The order of 2 forms of BrHSi, by two-sided energy bounds

A. HSiBr lies in the yz plane, with z pointing from Si to Br and H on the +y side. It has Si–H = 1.54 Å, Si–Br = 2.27 Å and ∠HSiBr = 95°. Its state is the lowest ¹A′ in Cs, from 15a′² 16a′² 17a′² 6a″² 18a′² 19a′².
B. HSiBr lies in the yz plane, with z pointing from Si to Br and H on the +y side. It has Si–H = 1.50 Å, Si–Br = 2.24 Å and ∠HSiBr = 116°. Its state is the lowest ³A″ in Cs, from 15a′² 16a′² 17a′² 6a″² 18a′² 19a′¹ 7a″¹.

At each geometry Ĥ is the Coulomb Hamiltonian of 12 electrons (38 more are frozen) in 9 orbitals: the highest occupied orbitals of restricted Hartree–Fock in cc-pVTZ, and the virtual combinations that complete the STO-3G space by largest overlap. Its rounded integrals define a finite-basis problem, not the continuum one. Bound the energy differences, in mEh, from k Lanczos steps on each Hartree–Fock (HF) determinant. Bounds are rounded outwards. Widths are taken from the printed bounds; other table entries, intermediate steps and diagnostics use unrounded values.

As exceptions, Ritz differences, bounds on differences and percentages based on them come from bounds that are already rounded. The percentage after “at least” is rounded down.

Count each spectrum from its own HF energy (−2861.983 Eh for A), so that the first Lanczos element is a₁ = 0. Later diagonal elements are a_k, and off-diagonal ones b_k. β is the second level rounded down, proved by an untimed Cholesky factorization of the whole matrix with its lowest state lifted. Percentages are the largest uncertified weights of excitations.
form | HF energy | states | second level | β | largest part of b₁² | b₁ | a₂ | b₂
A | 0 | 1316 | 84% 6a″ → 7a″ | 248 | 9.9% 16a′² → 21a′² | 201.76 | 1196.22 | 478.26
B | 28.48494 | 1722 | 85% 18a′ → 19a′ | 169 | 15% 16a′² → 21a′² | 172.34 | 1271.08 | 431.86

The lowest Ritz value U is an upper bound, and Temple's U − σ²/(β − U) a lower one. Lehmann's, the best from the same moments, is the lowest level after adding the diagonal element that makes β an eigenvalue. Take k = 2. For A, U = 1196.22/2 − √(1196.22²/4 + 201.76²) ≈ −33.11, with the residual σ = 478.26×33.11/√(201.76² + 33.11²) = 77.45, so Temple gives −33.11 − 77.45²/281.11 ≈ −54.5. Lehmann's extra element is 248 + 478.26²/(1196.22 − 248 + 201.76²/248) = 453.6, which gives −51.3. For B, U = 1271.08/2 − √(1271.08²/4 + 172.34²) ≈ −22.95, with the residual σ = 431.86×22.95/√(172.34² + 22.95²) = 57.01, so Temple gives −22.95 − 57.01²/191.95 ≈ −39.9. Lehmann's extra element is 169 + 431.86²/(1271.08 − 169 + 172.34²/169) = 315.0, which gives −38.1.

To enclose the difference between B and A (uncertified, 41.06), start from that of the HF energies, add a bound on the first one's correlation energy, and subtract the opposite bound on the second's. The correlation energies shown use Lehmann's bound:
k | ms | correlation, A | correlation, B | Ritz difference (no bound) | Temple | Lehmann | width/difference
1 | 7 | [−164.2, 0] | [−175.8, 0] | 28.5 | [−147.4, 192.7] | [−147.4, 192.7] | 8.3
2 | 13 | [−51.3, −33.1] | [−38.1, −22.9] | 38.7 | [21.6, 60.1] | [23.4, 56.9] | 0.82
3 | 19 | [−41.2, −36.6] | [−28.2, −24.8] | 40.28 | [35.7, 47.0] | [36.8, 44.9] | 0.20
4 | 26 | [−39.3, −37.6] | [−26.5, −25.3] | 40.78 | [38.8, 43.7] | [39.5, 42.5] | 0.073
6 | 38 | [−38.41, −38.11] | [−25.80, −25.58] | 41.01 | [40.54, 41.74] | [40.79, 41.32] | 0.013
8 | 52 | [−38.285, −38.211] | [−25.701, −25.643] | 41.05 | [40.881, 41.279] | [40.994, 41.127] | 0.0032
10 | 65 | [−38.258, −38.241] | [−25.682, −25.663] | 41.06 | [40.991, 41.110] | [41.043, 41.080] | 0.00090

Against the uncertified −38.25 and −25.68, the printed upper bounds at k = 4 are off by 0.65 and 0.38, which cancel to 0.27 in their difference. In the enclosure they add, along with Lehmann's 1.05 and 0.82, to 2.9 before its own rounding. The first row to prove that B lies above A is k = 2. Correlation within this space raises the difference by at least 44%.

form | largest weights (uncertified) | correlation, k = 10 | above A | kJ/mol | CCSD(T), kJ/mol
A | 96% RHF | [−38.258, −38.241] | 0 | 0 | 0
B | 97% ROHF | [−25.682, −25.663] | [41.043, 41.080] | [107.75, 107.86] | 136.1

No other symmetry of the same spin in this space falls below these bounds. The last column, uncertified, correlates the valence electrons in all of cc-pVTZ. It puts B 26% above the middle of its interval, an effect of the small space that the bounds do not cover.